Free energy of the Blume–Capel model on the medial trellis lattice with two types of bond

The infinite medial trellis lattice has sites A to E in each cell (x,y). With a bare letter meaning cell 0, the bonds of type 1 are the translates of A–B, A–B(1,0), B–C, B–C(−1,0), D–E and D–E(−1,0); those of type 2 are the translates of A–D(1,−1), A–E(0,−1), C–D and C–E. Each site has a spin σ = +1, 0 or −1. The Boltzmann weight has a factor (2/3)^(σᵢσⱼ) for each bond of type 1, (2/5)^(σᵢσⱼ) for each bond of type 2 and 4^(σᵢ²) for each site. Z sums these weights on a box of N sites with free boundaries. Bound p = lim (ln Z)/N, which is −βf per site.

Bounds are rounded outwards (lower ones down, upper ones up). Gaps and percentages come from the printed numbers.

Give the states +, 0, − independent probabilities (1/59, 2/59, 56/59) on A and C; (19/21, 1/21, 1/21) on B; (26/31, 2/31, 3/31) on D and E. By Gibbs–Bogoliubov, p is at least any state's entropy plus its mean log weight, here 0.38959 − 0.41904 ln(2/3) − 0.55331 ln(2/5) + 0.95111 ln 4, so p ≥ 2.3850.

Order the sites by y, then x, then letter, and write the weight as a product of one factor W per site, which depends on that site and on a few earlier ones, its shield. Summing over the last site turns its W into a number R(shield), and so on backwards, so each site multiplies Z by between min R and max R. Moving a positive factor from some sites in one W to their translates in another leaves p unchanged, and can make R more even. Each site is numbered 0, and its shield 1, 2, … is the first k of its list, but always includes those before the semicolon, with which it interacts.
A: D(1,−1), E(0,−1); A(−1,0), C(−1,0), D(2,−1), E(1,−1)
B: A, C(−1,0), A(−1,0); E(−1,0), D(2,−1), E(1,−1)
C: B; E(−1,0), A, D(2,−1), E(1,−1), D(−1,0)
D: C, E(−1,0); D(−1,0), E(−2,0), A, D(2,−1)
E: D, C; E(−1,0), A, D(2,−1), E(1,−1)
Shield states are listed up to reversing all spins.

With nothing moved, only the sites that interact with site 0 matter.
A: W = (2/5)^(σ₀σ₁ + σ₀σ₂) · 4^(σ₀²), so R(++) = 16/25 + 1 + 25 = 666/25, R(+0) = R(0+) = 8/5 + 1 + 10 = 63/5, R(+−) = R(00) = 2×4 + 1 = 9.
B: W = (2/3)^(σ₀σ₁ + σ₀σ₂ + σ₀σ₃) · 4^(σ₀²), so R(+++) = 32/27 + 1 + 27/2 = 847/54, R(++0) = R(+0+) = R(0++) = 16/9 + 1 + 9 = 106/9, R(+0−) = R(+−0) = R(0+−) = R(000) = 2×4 + 1 = 9, and otherwise R = 29/3.
C: W = (2/3)^(σ₀σ₁) · 4^(σ₀²), so R(+) = 8/3 + 1 + 6 = 29/3, R(0) = 2×4 + 1 = 9.
D: W = (2/3)^(σ₀σ₂) · (2/5)^(σ₀σ₁) · 4^(σ₀²), so R(++) = 16/15 + 1 + 15 = 256/15, R(+0) = 8/5 + 1 + 10 = 63/5, R(+−) = 12/5 + 1 + 20/3 = 151/15, R(0+) = 8/3 + 1 + 6 = 29/3, R(00) = 2×4 + 1 = 9.
E: W = (2/3)^(σ₀σ₁) · (2/5)^(σ₀σ₂) · 4^(σ₀²), so R(++) = 16/15 + 1 + 15 = 256/15, R(+0) = 8/3 + 1 + 6 = 29/3, R(+−) = 20/3 + 1 + 12/5 = 151/15, R(0+) = 8/5 + 1 + 10 = 63/5, R(00) = 2×4 + 1 = 9.
Hence 9 × 9 × 9 × 9 × 9 ≤ e^(5p) ≤ 666/25 × 847/54 × 29/3 × 256/15 × 256/15, and 2.197 ≤ p ≤ 2.796.

At k = 1, move factors from 1 of A to 0 of D; 2 of A to 0 of E; 1 of C to 0 of B; 1 of D to 0 of C; 2 of E to 0 of C; 1,2 of A to 0,2 of D and 1,2 of E to 0,1 of D.
A: W = (2/5)^(σ₀σ₁ + σ₀σ₂) · 4^(σ₀²) · (7/9)^(σ₁² + σ₂²) · (3/5)^(σ₁σ₂), so R(++) = 784/3375 + 49/135 + 245/27 = 3626/375, R(+0) = R(0+) = 56/45 + 7/9 + 70/9 = 49/5, R(+−) = 2×980/243 + 245/243 = 245/27, R(00) = 2×4 + 1 = 9.
B: W = (2/3)^(σ₀σ₁ + σ₀σ₂ + σ₀σ₃) · 4^(σ₀²) · (12/11)^(σ₀²), so R(+++) = 128/99 + 1 + 162/11 = 1685/99, R(++0) = R(+0+) = R(0++) = 64/33 + 1 + 108/11 = 421/33, R(+0−) = R(+−0) = R(0+−) = R(000) = 2×48/11 + 1 = 107/11, and otherwise R = 115/11.
C: W = (2/3)^(σ₀σ₁) · 4^(σ₀²) · (11/12)^(σ₁²) · (7/6)^(σ₀²) · (7/5)^(σ₀²), so R(+) = 539/135 + 11/12 + 539/60 = 3751/270, R(0) = 2×98/15 + 1 = 211/15.
D: W = (2/3)^(σ₀σ₂) · (2/5)^(σ₀σ₁) · 4^(σ₀²) · (9/7)^(σ₀²) · (6/7)^(σ₁²) · (5/3)^(σ₀σ₂) · (4/3)^(σ₀σ₁), so R(++) = 2.61 + 0.86 + 7.44 = 10.91, R(+0) = 2.351 + 0.857 + 8.265 ≈ 11.47, R(+−) = 2.12 + 0.86 + 9.18 = 12.16, R(0+) = 5.71 + 1 + 4.63 = 11.34, R(00) = 2×5.143 + 1 ≈ 11.29.
E: W = (2/3)^(σ₀σ₁) · (2/5)^(σ₀σ₂) · 4^(σ₀²) · (9/7)^(σ₀²) · (5/7)^(σ₂²) · (3/4)^(σ₁σ₂), so R(++) = 36/49 + 15/28 + 2025/196 = 1137/98, R(+0) = 24/7 + 1 + 54/7 = 85/7, R(+−) = 400/49 + 20/21 + 144/49 = 1772/147, R(0+) = 72/49 + 5/7 + 450/49 = 557/49, R(00) = 2×36/7 + 1 = 79/7.
Hence, rounding outwards, 9 × 107/11 × 3751/270 × 10.90 × 79/7 ≤ e^(5p) ≤ 49/5 × 1685/99 × 211/15 × 12.16 × 85/7, and 2.383 ≤ p ≤ 2.552.

Next, arbitrary moved factors are optimized for each side separately, the lower one by a local search. The upper bound is then the Markov entropy decomposition, which replaces the entropy per site by that of a site given its shield. Gaps are relative to Δ = p − 2.0228, the gain over uniformly random states, which is 0.439 at the midpoint of the best bounds.
k | shield states | p ≥ | p ≤ | gap/Δ | time
1 | 31 | 2.435 | 2.534 | 23% | 0.2 s
2 | 34 | 2.436 | 2.526 | 21% | 0.2 s
3 | 70 | 2.440 | 2.499 | 13% | 0.2 s
4 | 205 | 2.442 | 2.491 | 11% | 0.4 s
5 | 610 | 2.442 | 2.484 | 9.6% | 1 s
6 | 1,825 | 2.449 | 2.474 | 5.7% | 8 s

The Bethe approximation, 2.5309, lies 13% of Δ above the best upper bound. At k = 4, the upper bound is 2.796 with nothing moved, 2.766 with one-site factors and 2.491 with pairs, as with all factors.

The local distribution that attains the k = 6 upper bound has, uncertified, ⟨σᵢσⱼ⟩ = −0.244 on type 1, ⟨σᵢσⱼ⟩ = −0.560 on type 2 and ⟨σᵢ²⟩ = 0.935, against −0.349, −0.692 and 0.951 in the product state. With the weight 4^(σᵢ²) changed to w^(σᵢ²), the bounds on p are these.
w | product state ≥ | k = 4 ≥ | k = 4 ≤
5/3 | 1.579 | 1.658 | 1.703
5/2 | 1.944 | 2.011 | 2.059
3 | 2.113 | 2.176 | 2.224
4 | 2.385 | 2.442 | 2.491
5 | 2.598 | 2.650 | 2.701
6 | 2.774 | 2.823 | 2.875
10 | 3.271 | 3.314 | 3.368